Band bottom of a tetragonal array of antidots with space group P4₂

A particle in the infinite continuum has H = −∇²/(4π²) + V. The cell is spanned by perpendicular vectors of lengths 1, 1 and 1.5. With centres in fractional coordinates, V = 10 in cubes of side 0.22 (parallel to the axes) centred at (1/4, 0.4, 0.6), (0.4, 3/4, 0.1), (0.6, 1/4, 0.1) and (3/4, 0.6, 0.6); V = 5 in cubes of side 0.44 (parallel to the axes) centred at (0, 1/2, 0) and (1/2, 0, 1/2); and V = 0 elsewhere. Bound its least energy E₀.

Bounds are rounded outwards (lower ones down, upper ones up), and each term in a sum's upper bound is rounded up. Percentage widths come from the printed numbers.

The cubes fill f = 4×0.22³/1.5 ≈ 0.028395 and 2×0.44³/1.5 ≈ 0.113579 of the cell. So ⟨V⟩ ≈ 0.8518, its variance is σ² ≈ 4.9533, and 0 ≤ E₀ ≤ 0.852. Wave vectors are listed in the reciprocal basis, so exp(2πi G·r) is periodic for integers G = (h, j, l), and |G|² = h² + j² + (4/9)l². The ground state is periodic, and every wave but the constant has kinetic energy t = |G|² ≥ 4/9. Temple's bound fails, since 4/9 doesn't exceed ⟨V⟩. Capping all those t at 4/9 lowers H to 4/9 + V minus 4/9 times the projector on the constant. So E is a lower bound if 4/9 + V − E is positive, with harmonic mean at least 4/9. At E = 0.059 that mean is 1/(0.028395/(4/9 + 9.941) + 0.113579/(4/9 + 4.941) + 0.858026/(4/9 − 0.059)) ≈ 0.4445.

The Fourier coefficients are V(G) = Σ V f F S, where F is the product of sin x/x at x = π × side × each Cartesian component of G, and S is the mean of exp(−2πi G·r) over the centres. Let w sum |V(G)|² over a set of equivalent G, so that by Parseval the w total σ². Among the first shells, it vanishes for (0, 0, 1). Off the constant, H ≥ t, so by the Schur complement any E below 4/9 with Σ w/(t − E) ≤ ⟨V⟩ − E is a lower bound. Try E = −0.575, with F and w calculated from unrounded values:

G | count | t | F | S | w | w/(t + 0.575) ≤
(1, 0, 0) | 4 | 1 | 0.922, 0.711 | −0.405, 0 | 0.04488 | 0.0285
(1, 0, 1) | 8 | 13/9 | 0.890, 0.614 | −0.327 + 0.238i, 1 | 0.5954 | 0.2949
(0, 0, 2) | 2 | 16/9 | 0.864, 0.523 | 0.309 − 0.951i, 1 | 0.3867 | 0.1644
(1, 1, 0) | 4 | 2 | 0.851, 0.505 | 0, −1 | 0.3290 | 0.1278
(1, 1, 1) | 8 | 22/9 | 0.821, 0.436 | 0.476 − 0.345i, 0 | 0.1501 | 0.0498
(1, 0, 2) | 8 | 25/9 | 0.797, 0.371 | −0.125 + 0.385i, 0 | 0.0671 | 0.0201
(1, 1, 2) | 8 | 34/9 | 0.735, 0.264 | 0, −1 | 0.1797 | 0.0413

The remaining 3.20042, or 65% of σ², has t ≥ 4 and adds at most 0.6996. The total, 1.4264, is under ⟨V⟩ − E ≥ 1.4268, so E₀ ≥ −0.575, which is worse than 0.059, and even than min V.

Now keep all waves below t = Λ, and write [g] for a function's matrix in them. Schur's bound subtracts ([V²] − [V]²)/(Λ − E) from [V]. Capping the kinetic energy at Λ replaces [V] by [1/(Λ + V − E)]⁻¹ − Λ + E, since a positive g is at least [1/g]⁻¹. Either way, E is a lower bound if t plus that matrix has no eigenvalue below E.

waves | Λ | Ritz (upper) | Schur | capped | width/(⟨V⟩ − E₀) | time
1 | 4/9 | 0.86 | −1.59 | 0.05 | 158% | 5 ms
17 | 2 | 0.47 | −1.20 | 0.20 | 53% | 9 ms
45 | 4 | 0.41 | −0.44 | 0.25 | 31% | 14 ms
145 | 76/9 | 0.356 | 0.263 | 0.302 | 11% | 88 ms
375 | 16 | 0.343 | 0.312 | 0.320 | 4.5% | 0.6 s
1009 | 265/9 | 0.340 | 0.326 | 0.328 | 2.3% | 11 s

So 0.328 ≤ E₀ ≤ 0.340. The table's percentages take ⟨V⟩ − E₀ as 0.5118. From 145 waves on, the width falls about as Λ^−1.2. The Ritz state has kinetic energy 0.20, and 0.53% and 1.7% of its weight in the two sets of cubes, which fill 2.8% and 11%.

Second-order perturbation theory has Σw/t ≈ 0.0449 + 0.4122 + 0.2175 + 0.1645 + 0.0614 + 0.0242 + 0.0476, plus at most 0.8002. Its energy, in [−0.921, −0.120], is provably too low.

At other strengths:

V scaled by | ⟨V⟩ | capped, one wave | E₀ from 375 waves
−1 | −0.852 | −9.569 | [−3.73, −2.94]
0.25 | 0.213 | 0.049 | [0.1517, 0.1553]
1 | 0.852 | 0.059 | [0.320, 0.343]
4 | 3.407 | 0.062 | [0.448, 0.530]